Two electrons in an elliptic quantum dot

Two electrons in a trap with frequencies 1 and 2.5 have the relative Hamiltonian H = p² + ¼[x² + 6.25y²] + λ/r on ℝ², in oscillator units, with λ = 2. E₁ ≤ E₂ ≤ … are its triplet levels that are even in x and odd in y.

Bounds, including ρ, are rounded outwards (lower ones down, upper ones up). Gaps come from the printed numbers.

At λ = 0, the levels (i + ½) + 2.5(j + ½), with i even and j odd, begin with 4.25 at (0, 1), 6.25 at (2, 1), 8.25 at (4, 1), 9.25 at (0, 3) and 10.25 at (6, 1). The tangent 2/r ≥ 3/1.77 − r²/1.77³ takes 0.7213 off each squared trap frequency, leaving modes 0.5279 and 2.3513. So E₁ ≥ 5.485 from 1.6949 + 0.5 × 0.5279 + 1.5 × 2.3513 and E₂ ≥ 6.541 from 1.6949 + 2.5 × 0.5279 + 1.5 × 2.3513.

Trial functions are rᵏ sin lθ exp(−0.4r²), with θ the angle from the x axis and |l| ≤ k ≤ D. H sends rᵏ to (l² − k²)rᵏ⁻² + λrᵏ⁻¹ + (1.6k + 1.6)rᵏ + (0.9225 − 1.3125 cos²θ)rᵏ⁺², and between l = 1, 3 and 5, cos²θ has diagonal 1/4, 1/2, 1/2 and couplings 1/4 and 1/4.

Levels rise with λ, and if Eₙ₊₁ ≥ ρ, a state with mean η < ρ and variance σ² proves Eₙ ≥ η − σ²/(ρ − η). So start from E₅ ≥ 10.25, and raise λ while the Ritz value of E₄ (D = 28) stays under that.
λ | Ritz values just below η | η − σ²/(ρ − η) | from here on
1.4 | 5.38, 6.99, 8.86 | 10.2038 − (2.1×10⁻⁹)/(10.25 − 10.2038) | E₄ ≥ 10.203

At λ = 2, take ρ = 10.203. On the lowest three Ritz vectors, each negative eigenvalue μ of H − ρ against (H − ρ)² gives one of Lehmann's lower bounds ρ + 1/μ, from E₃ down. E₁'s gap is relative to its Coulomb shift 1.57.
D | functions | E₃ | E₂ | E₁ | σ² for E₁ | gap | time
4 | 6 | [6.94, 10.62] | [5.73, 8.15] | ≤ 5.896 | 0.33 | – | 7 ms
6 | 12 | [7.50, 9.89] | [5.83, 7.51] | [1.31, 5.83] | 0.088 | 288% | 8 ms
8 | 20 | [7.84, 9.37] | [6.95, 7.35] | [5.8115, 5.8188] | 0.015 | 0.46% | 10 ms
12 | 42 | [8.98, 9.13] | [7.3089, 7.3127] | [5.817308, 5.817357] | 0.00020 | 0.0031% | 30 ms
16 | 72 | [9.1085, 9.1129] | [7.311988, 7.312038] | [5.81734537, 5.81734575] | 1.6×10⁻⁶ | 2.4×10⁻⁵% | 40 ms
24 | 156 | [9.11265300, 9.11265374] | [7.312031095, 7.312031099] | [5.817345681, 5.817345682] | 5.3×10⁻¹¹ | 6.4×10⁻⁸% | 0.11 s
For E₁ alone, ρ = 6.541 would have served too. E₁'s trial state has weights 0.8123, 0.1673, 0.0186, 0.0016, 0.0001 in l = 1, 3, 5, 7, 9, and under 0.0001 in each other l.